Using the spin of an open shell in a 2-RDM bound: 6 electrons in 6 orbitals of the triplet C[Si]OC(N)=O

The triplet C₂H₅NO₂Si (SMILES C[Si]OC(N)=O, with its heavy atoms numbered from the left). Bond lengths in Å: C1–Si 1.91; C1–H9 1.09. We keep 6 electrons in 6 localized ROHF/6-31G* orbitals of the triplet, and freeze the other 48. Filled in the mean field: 1 = σ(C1–H9), 2 = σ(C1–Si). Half filled: 3 = sp(Si), 4 = p(Si). Empty: 5 = σ*(C1–Si), 6 = σ*(C1–H9).

H = Σ h_pq E_pq + ½ Σ (pq|rs)(E_pq E_rs − δ_qr E_ps), where E_pq = a_p†a_q + b_p†b_q, and a and b annihilate up and down electrons. Our bounds are for this finite model, defined by these rounded integrals, with h_pq = h_qp, (pq|rs) = (qp|rs) = (rs|pq) and all others zero. Repulsion integrals under 12 were replaced by their mean field. All energies are in millihartree.
h11 = −2519, h22 = −2516, h33 = −1749, h44 = −1600, h55 = −1720, h66 = −1629, h12 = −134, h13 = −1, h14 = −30, h15 = −61, h16 = −185, h23 = 131, h24 = 29, h25 = −109, h26 = −41, h35 = 220, h36 = 27, h45 = −1, h46 = 51, h56 = −31
(11|11) = 681, (11|22) = 378, (11|33) = 217, (11|44) = 215, (11|55) = 353, (11|66) = 629, (22|22) = 554, (22|33) = 324, (22|44) = 320, (22|55) = 461, (22|66) = 379, (33|33) = 422, (33|44) = 345, (33|55) = 322, (33|66) = 216, (44|44) = 359, (44|55) = 308, (44|66) = 212, (55|55) = 429, (55|66) = 356, (66|66) = 633
(12|12) = 18, (15|15) = 15, (16|16) = 152, (23|23) = 45, (24|24) = 30, (25|25) = 92, (26|26) = 16, (34|34) = 55, (35|35) = 43, (45|45) = 20, (56|56) = 16
(11|12) = 19, (11|13) = 15, (11|14) = 46, (11|15) = 14, (11|23) = −67, (11|24) = −15, (11|25) = 83, (11|26) = 20, (11|35) = −68, (11|36) = −12, (11|46) = −22, (22|12) = 22, (22|15) = 23, (22|16) = 78, (22|23) = −65, (22|25) = 26, (22|35) = −65, (33|13) = −13, (33|16) = 26, (33|23) = 40, (33|25) = −21, (33|35) = 29, (44|14) = −15, (44|16) = 16, (44|23) = 28, (44|25) = −44, (55|12) = 15, (55|15) = 17, (55|16) = 76, (55|23) = −44, (55|25) = 30, (55|35) = −42, (66|13) = 16, (66|14) = 42, (66|23) = −69, (66|25) = 89, (66|26) = 12, (66|35) = −70, (66|46) = −23
(12|15) = 13, (12|26) = 13, (12|56) = 13, (14|25) = 12, (15|56) = 12, (16|23) = −23, (16|25) = 38, (16|35) = −24, (16|46) = 17, (23|25) = −40, (23|35) = 29, (24|34) = 30, (24|45) = −20, (25|35) = −30, (26|56) = 14

How cheaply can we narrow the window on the energy E of the lowest triplet, and how much comes from its spin alone? The variational 2-RDM (two-electron reduced density matrix) lower bound, or bootstrap, is a semidefinite program. Its unknowns are the one- and two-body moments (expectation values), and it minimizes ⟨H⟩ under conditions that the true state meets. The moments that it finds, the minimizer, need not be those of any state. They can be taken real, and averaged over spin rotations. For an open shell, averaging over rotations makes the program smaller but the bound weaker. We start with the sum rules ⟨N⟩ = 6, ⟨E_pq N⟩ = 6⟨E_pq⟩ and ⟨S²⟩ = 2, and with ⟨O†O⟩ ≥ 0 for every O that removes two electrons (the P condition), adds two (Q) or moves one (G). Our plan from the start is to take the state with Sz = S in place of the average over rotations. In the first step we compare that with some cheap conditions, and then we set a target for the gap. At each later step we try further conditions, going on to larger ones, up to a limit, if none gains much. We shortlist them by their results, and from that list keep the cheapest that meets the target, or else the cheapest that gains at least nine tenths as much as the best.

For orbital 1, say, α1 = a1†a1, β1 = b1†b1, α1′ = 1 − α1, n1 = E11, m1 = 2 − n1, q1 = n1 − 1, S1 is its spin, and s1 projects on single occupation. A configuration lists the number of electrons in each orbital. The upper bound comes from a trial state, here the lowest triplet eigenvector, at −8369.915. Its main configurations, with their weights rounded down, are 221100 97.9%, 021102 0.72%, 201120 0.48%, 211110 0.28%, 202110 0.16%, 111111 0.13%. Numbers are computed in floating point unless they are called proved. Proved bounds are rounded outwards. Unproved energies and gains can be off by 1 in their last digit, as we round them so that they add up. Working uses the printed numbers, an expectation value given without working uses the unrounded moments, and a 0 may be a small number rounded.

Step 1. P, Q and G give −8375.383, which leaves a gap of 5.468. We show a few of the moments, rounded, in units of 10⁻⁴. We mostly pick ones that differ a lot from the trial state's, or that a test below depends on.
moment | meaning | trial state | minimizer
q4 | excess electrons in p(Si) | −2 | −175
s4 | p(Si) singly occupied | 9995 | 9817
S1·S3 | spin correlation of σ(C1–H9) and sp(Si) | 1 | 45
S3·S6 | spin correlation of sp(Si) and σ*(C1–H9) | 0 | 47
S4·S6 | spin correlation of p(Si) and σ*(C1–H9) | 0 | 42
E52 | an electron from σ(C1–Si) to σ*(C1–Si) | −23 | −2
E61² | a pair from σ(C1–H9) to σ*(C1–H9) | −1703 | −1843
Against the trial state, the minimizer changes the terms of H that move no electrons by +7.07. Among the others, it saves most on moving an electron from σ(C1–Si) to σ*(C1–Si) (−3.97), then a pair from σ(C1–H9) to σ*(C1–H9) (−2.13), then a pair from σ(C1–Si) to σ*(C1–Si) (−1.87).

In this step we search separately for inequalities that involve the total spin, and reserve up to two numbered tests for them, even if other kinds of test promise more. To find the other numbered tests, we scan thousands of simple inequalities at the minimizer, and pick a few that it breaks, favouring short ones with a large estimated gain.

(1) Let T = S1 + S6, the spin of σ(C1–H9) and σ*(C1–H9), and R = S − T. They must couple to spin 1, so T·S = ½(S² + T² − R²) is 0 if T² = 0, and otherwise has these ranges: T² = ¾, −½ to 1; T² = 2, −1 to 2. So 4 T² − 3 T·S ≥ 0.
⟨T²⟩ = ⟨¾ s1 + ¾ s6 + 2 S1·S6⟩ = ¾(30) + ¾(24) + 2(−16) = 8.5
⟨T·R⟩ = ⟨S1·S2 + S1·S3 + S1·S4 + S1·S5 + S2·S6 + S3·S6 + S4·S6 + S5·S6⟩ = −9 + 45 + 23 + 5 + 8 + 47 + 42 + (−1) = 160
With T·S = T² + T·R, ⟨4 T² − 3 T·S⟩ = ⟨T² − 3 T·R⟩ = 8.5 − 3(160) = −471.5, which is impossible. The trial state gives 5.3.

(2) While σ*(C1–H9) holds one electron, the other orbitals have spin ½ or 3/2, to make 1 in all. Then S6·S = ½(S² + S6² − (S − S6)²) is 1 or −½. So S6·S ≤ s6.
⟨S6·S⟩ = ⟨¾ s6 + S1·S6 + S2·S6 + S3·S6 + S4·S6 + S5·S6⟩ = ¾(24) + (−16) + 8 + 47 + 42 + (−1) = 98
⟨s6 − S6·S⟩ = 24 − 98 = −74, which is impossible. The trial state gives 21. Mixing in 74/95 ≈ 78% of the trial state would repair it, so alone it can close at most that much of the gap.

(3) An odd number of electrons in sp(Si) leaves a net spin. With Y = q3 and T = 2 S1 − S3 + 2 S6, Y + 2Tz is odd, so its square is at least 1, and averaging over rotations gives 3Y² + 4T² ≥ 3.
⟨Y²⟩ = ⟨1 − s3⟩ = 10000 − 9806 = 194
⟨T²⟩ = ⟨3 s1 + ¾ s3 + 3 s6 − 4 S1·S3 + 8 S1·S6 − 4 S3·S6⟩ = 3(30) + ¾(9806) + 3(24) − 4(45) + 8(−16) − 4(47) = 7020.5
⟨3Y² + 4T² − 3⟩ = 3(194) + 4(7020.5) − 30000 = −1336, which is impossible. The trial state gives 67.

Erdahl's T1 condition is ⟨O†O + OO†⟩ ≥ 0 for any sum O of products of three annihilators. The three-body terms cancel. T2 is like T1, but for products of a creator followed by two annihilators. T2′ extends T2 by letting each of its two squares add its own single annihilators, on any of the same orbitals, to O. Braces limit O to some orbitals. Three sets in braces give the orbitals for each of O's three factors. Doublet or quartet limits O to that spin. We can ask that a few orbitals have a positive reduced density matrix, with only the electron numbers and spins that the other orbitals can complete. Its higher moments are new unknowns, shared with any other condition on those orbitals.
A condition's cost is its number of Lagrange multipliers: one for an equation or inequality, and r(r + 1)/2 for each spin block with r rows, which makes 2034 for P, Q and G. Its least eigenvalue is that of its matrix at the current minimizer, in the moments' units, with a row for each distinct product of operators. Its gain is the rise in the bound when we add it and solve again. A density matrix has a row for each allowed state. Higher moments are chosen to make the least eigenvalue as large as possible, even where kept conditions share them.
Instead of averaging over rotations, we can take the member |ψ⟩ of the multiplet with Sz = S. Its up and down moments are then separate unknowns, the sum rules say that N↑ − 4, N↓ − 2 and S₊ = Σ a_p†b_p annihilate it, and each block has one change in Sz instead of one spin.
To search for good orbitals for a type of condition, we estimate the gains of many choices, solve with up to three of the most promising, and list the best. Other candidates may just take the orbitals of a numbered test. In all we solve with 15 conditions, and list 10.
condition | cost | least eigenvalue | gain
(1) alone | 1 | – | 0.627
(3) alone | 1 | – | 0.388
(2) alone | 1 | – | 0.308
(2) for every choice of orbitals | 6 | – | 0.642
density matrix of {1,3,6} | 103 | −6.0 | 0.573
quartet T1 | 210 | −12 | 0.122
T2′ on {2,3,5}†{4}{2,5} | 231 | −93 | 1.228
T1 on {3}{4,5,6}{1,2,3,5} | 246 | −70 | 1.499
quartet T2 on {2,3,4,5} | 300 | −45 | 0.931
P, Q and G for Sz = S | 5772 | – | 4.742
Taking Sz = S gains most in this table, but we put a low cap on the others' cost. Adding all of T1 instead would gain 4.535 at a cost of 2695. As planned, we take Sz = S from now on, and the gap falls to 0.726. We set a target of 0.07.

Step 2.
moment | meaning | trial state | minimizer
m1n6 | holes in σ(C1–H9) times electrons in σ*(C1–H9) | 319 | 335
m2n6 | holes in σ(C1–Si) times electrons in σ*(C1–H9) | 24 | 77
α3 − β3 | spin density of sp(Si) | 9932 | 9927
α4 − β4 | spin density of p(Si) | 9971 | 9966
E62² | a pair from σ(C1–Si) to σ*(C1–H9) | −134 | −319

The negative eigenvalues of the whole T1 matrix, over spin orbitals, add up to −214 in those units, with most weight on products of the orbitals 156 (10%), 126 (10%), 256 (8%) and 125 (6%). Those of T2 add up to −960, led by 5†16 (5%), 2†16 (4%), 6†16 (4%) and 1†25 (4%).

(4) This tests the amplitude for moving a pair from σ(C1–H9) to σ(C1–Si) with the T1 operators u = a1b1b6 and v = a2b2b6, writing (u,v) for ⟨u†v + vu†⟩.
(u,u) = ⟨α1β1β6 + α1′β1′β6′⟩ = ⟨β6 + α1′β1′ − α1′β6 − β1′β6⟩ = 90 + 77 − 77 − 89 = 1
(v,v) = ⟨α2β2β6 + α2′β2′β6′⟩ = ⟨β6 + α2′β2′ − α2′β6 − β2′β6⟩ = 90 + 70 − 14 − 21 = 125
(u,v) = ⟨a2†b2†b1a1⟩ = 26
For O = 6u − v, (O,O) = 36(1) + 125 − 12(26) = −151, which is impossible. The trial state gives 49. So alone it can close at most 151/200 ≈ 76% of the gap.

Spin-resolved P, Q and G count only the part of O|ψ⟩ whose spin equals its Sz = M ≥ 0. With O′ = [S₊, O] and O″ = [S₊, O′], its squared norm is ⟨O†O⟩ − ⟨O′†O′⟩/(2M + 2) + ⟨O″†O″⟩/(2(2M + 2)(2M + 3)).
We solve with 14 conditions, and list 10.
condition | cost | least eigenvalue | gain
(4) alone | 1 | – | 0.043
T1 on {1,2,6} | 92 | −5.7 | 0.131
T2 on {4,6} | 116 | −0.91 | 0.000
density matrix of {1,2,6} | 205 | – | 0.231
density matrices of all pairs | 390 | – | 0.003
T1 on {1,2,5,6} | 620 | −9.6 | 0.263
T2 on {1,2,5,6}†{6}{1,2} | 672 | −7.7 | 0.078
spin-resolved Q | 906 | −0.56 | 0.006
spin-resolved P | 906 | −0.55 | 0.004
spin-resolved G | 3960 | −6.5 | 0.048
We keep T1 on {1,2,5,6}, and the gap falls to 0.463.

Step 3.
moment | meaning | trial state | minimizer
m1n6 | holes in σ(C1–H9) times electrons in σ*(C1–H9) | 319 | 330
m2n6 | holes in σ(C1–Si) times electrons in σ*(C1–H9) | 24 | 65
α3 − β3 | spin density of sp(Si) | 9932 | 9927
α4 − β4 | spin density of p(Si) | 9971 | 9967
E51E62 | electrons from σ(C1–H9) to σ*(C1–Si) and from σ(C1–Si) to σ*(C1–H9) | 335 | 275

The negative eigenvalues of T1 add up to −138, led by 126 (8%), 256 (7%), 156 (7%) and 144 (6%). Those of T2 add up to −617, led by 6†16 (4%), 6†14 (4%), 1†16 (4%) and 5†16 (3%).

(5) This tests the amplitude for moving an electron from σ(C1–H9) to p(Si) with the T1 operators u = a1b1a6, v = a1b4a6, w = a1a6b6 and x = a2b2a6.
(u,u) = ⟨α1β1α6 + α1′β1′α6′⟩ = ⟨α6 + α1′β1′ − α1′α6 − β1′α6⟩ = 3
(v,v) = ⟨α1β4α6 + α1′β4′α6′⟩ = ⟨α1′ − α1′β4 − α1′α6 + β4α6⟩ = 2
(w,w) = ⟨α1α6β6 + α1′α6′β6′⟩ = ⟨α1′ − α1′α6 − α1′β6 + α6β6⟩ = 4
(x,x) = ⟨α2β2α6 + α2′β2′α6′⟩ = ⟨α6 + α2′β2′ − α2′α6 − β2′α6⟩ = 127
(u,v) = ⟨−b4†b1α1′ + b4†b1α6⟩ = −4
(u,w) = ⟨b6†b1α1′ − b6†b1α6⟩ = −1
(u,x) = ⟨a2†b2†b1a1⟩ = 15
(v,w) = ⟨b6†b4α1′ − b6†b4α6⟩ = −1
(v,x) = ⟨a1†b4†b2a2⟩ = −1
(w,x) = ⟨−a1†b6†b2a2⟩ = 0
For O = 9u + 8v + 3w − x, (O,O) = 81(3) + 64(2) + 9(4) + 127 + 144(−4) + 54(−1) − 18(15) + 48(−1) − 16(−1) − 6(0) = −398, which is impossible. The trial state gives 134.

We solve with 25 conditions, and list 12. From a long list like this one we also drop some at random, but never the best of all.
condition | cost | least eigenvalue | gain
(5) with any coefficients | 10 | −2.4 | 0.009
T2 on {1,4,6}†{4}{4,6} | 168 | −2.4 | 0.003
density matrix of {1,2,6} | 205 | – | 0.038
T2′ on {4,6} | 216 | −0.53 | 0.000
T1 on {1,2,4,6} | 620 | −5.8 | 0.044
spin-resolved P | 906 | −0.60 | 0.004
spin-resolved Q | 906 | −0.28 | 0.003
T2 on {1,3,4,6}†{1}{2,4,6} | 1488 | −2.4 | 0.008
T1 on {1,2,3,5,6} | 2660 | −6.1 | 0.161
T1 on {1,6}{2,5,6}{1,2,3,4} | 2862 | −6.0 | 0.194
T2 on {1,2,3,4,5}†{1,4,6}{1,4,6} | 3900 | −6.7 | 0.056
spin-resolved G | 3960 | −3.7 | 0.030
We keep T1 on {1,6}{2,5,6}{1,2,3,4}, and the gap falls to 0.269.

Step 4.
moment | meaning | trial state | minimizer
m2n6 | holes in σ(C1–Si) times electrons in σ*(C1–H9) | 24 | 32
n5n6 | electrons in σ*(C1–Si) times electrons in σ*(C1–H9) | 21 | 28
α3 − β3 | spin density of sp(Si) | 9932 | 9929
α4 − β4 | spin density of p(Si) | 9971 | 9968
E61E52 | electrons from σ(C1–H9) to σ*(C1–H9) and from σ(C1–Si) to σ*(C1–Si) | −741 | −760
Against the trial state, the minimizer changes the terms of H that move no electrons by +0.605. Among the others, it saves most on moving two electrons from σ(C1–H9) and σ(C1–Si) to σ*(C1–Si) and σ*(C1–H9) (−0.151), then a pair from σ(C1–H9) to σ*(C1–H9) (−0.092), then an electron from σ(C1–Si) to σ*(C1–Si) (−0.090).

The negative eigenvalues of T1 add up to −44, led by 125 (8%), 235 (7%), 245 (5%) and 126 (5%). Those of T2 add up to −198, led by 5†16 (3%), 5†25 (3%), 1†25 (3%) and 6†16 (3%).

We solve with 12 conditions, and list 9.
condition | cost | least eigenvalue | gain
density matrix of {2,4,5} | 205 | – | 0.002
density matrices of all pairs | 390 | – | 0.000
spin-resolved P | 906 | −0.28 | 0.003
spin-resolved Q | 906 | −0.29 | 0.002
T2 on {2,4,5} | 1422 | −0.27 | 0.000
T1 on {1,2,3,5,6} | 2660 | −2.4 | 0.059
spin-resolved G | 3960 | −1.1 | 0.009
all of T1 | 8610 | −3.2 | 0.168
T2 on {1,2,3,4,5,6}†{3,5}{1,2,3} | 10242 | −1.2 | 0.017
We keep all of T1, and the gap falls to 0.101.

Step 5. The unit is now 10⁻⁵.
moment | meaning | trial state | minimizer
m1 | holes in σ(C1–H9) | 1743 | 1760
s4 | p(Si) singly occupied | 99953 | 99946
α3 − β3 | spin density of sp(Si) | 99316 | 99305
α4 − β4 | spin density of p(Si) | 99709 | 99700
E61E52 | electrons from σ(C1–H9) to σ*(C1–H9) and from σ(C1–Si) to σ*(C1–Si) | −7405 | −7570

The negative eigenvalues of T2 add up to −174, led by 6†16 (10%), 1†16 (5%), 5†25 (4%) and 6†66 (4%).

We solve with 13 conditions, and list 11.
condition | cost | least eigenvalue | gain
density matrix of {1,2,3} | 205 | – | 0.000
density matrices of all pairs | 390 | – | 0.000
density matrices of {1,2,3}, {1,2,4}, {1,2,5} and {1,2,6} | 820 | – | 0.000
spin-resolved P | 906 | −0.06 | 0.000
spin-resolved Q | 906 | −0.12 | 0.000
T2 on {1,2,3} | 1422 | 35 | 0.000
spin-resolved G | 3960 | −0.98 | 0.001
T2 on {1,2,3,4} | 8432 | 6.1 | 0.000
T2′ on {1,2,4,5,6}†{1,2,6}{1,4,5,6} | 26250 | −0.33 | 0.000
T2′ on {1,2,3,5,6} | 36960 | −8.8 | 0.028
T2 on {1,2,4,5,6}†{1,4,5,6}{1,2,3,4,5,6} | 58100 | −3.5 | 0.017
We keep T2′ on {1,2,3,5,6}, and the gap falls to 0.073.

Step 6.
moment | meaning | trial state | minimizer
m2 | holes in σ(C1–Si) | 1915 | 1928
s4 | p(Si) singly occupied | 99953 | 99948
α3 − β3 | spin density of sp(Si) | 99316 | 99307
α5 − β5 | spin density of σ*(C1–Si) | 508 | 517
E61E52 | electrons from σ(C1–H9) to σ*(C1–H9) and from σ(C1–Si) to σ*(C1–Si) | −7405 | −7497

The negative eigenvalues of T2 add up to −122, led by 6†16 (12%), 6†66 (5%), 1†16 (4%) and 5†25 (3%).

condition | cost | least eigenvalue | gain
spin-resolved Q | 906 | −0.20 | 0.000
spin-resolved P | 906 | −0.19 | 0.000
spin-resolved G | 3960 | −1.3 | 0.001
T2 on {1,2,4,5,6} | 33350 | −1.2 | 0.001
T2 on {1,2,4,5,6}†{1,4,5,6}{1,2,3,4,5,6} | 58100 | −3.4 | 0.011
T2 on {1,2,4,5,6}†{1,2,4,5,6}{1,2,3,4,5,6} | 68450 | −4.9 | 0.017
We keep T2 on {1,2,4,5,6}†{1,4,5,6}{1,2,3,4,5,6}, and the gap falls to 0.062.

That meets the target. All three spin-resolved conditions, in place of our additions, would leave 0.672. Leaving out each addition in turn would lose 0.000, 0.000, 0.013, 0.022 and 0.011. So T1 on {1,6}{2,5,6}{1,2,3,4}, the costliest that the target can spare, could now be dropped, which would save 2862 and leave a gap of 0.062. For comparison, P, Q and G for Sz = S would leave 0.101 with all of T1 at a cost of 8610, or 0.008 with all of T2′ at a cost of 109632.

For the conditions that we kept, the Lagrange multipliers write H as a constant plus terms with nonnegative expectation values (a sum-of-squares certificate, too long to print). Rounding them and the trial state, checking in exact arithmetic and rounding the result outwards proves −8369.978 ≤ E ≤ −8369.915.
Evaluating the certificate in the trial state shows where the remaining gap is, rounded so as to add up: 0.003 in P, 0.001 in Q, 0.027 in G, 0.007 in all of T1, 0.012 in T2′ on {1,2,3,5,6} and 0.012 in T2 on {1,2,4,5,6}†{1,4,5,6}{1,2,3,4,5,6}. The other conditions have under 0.001 each.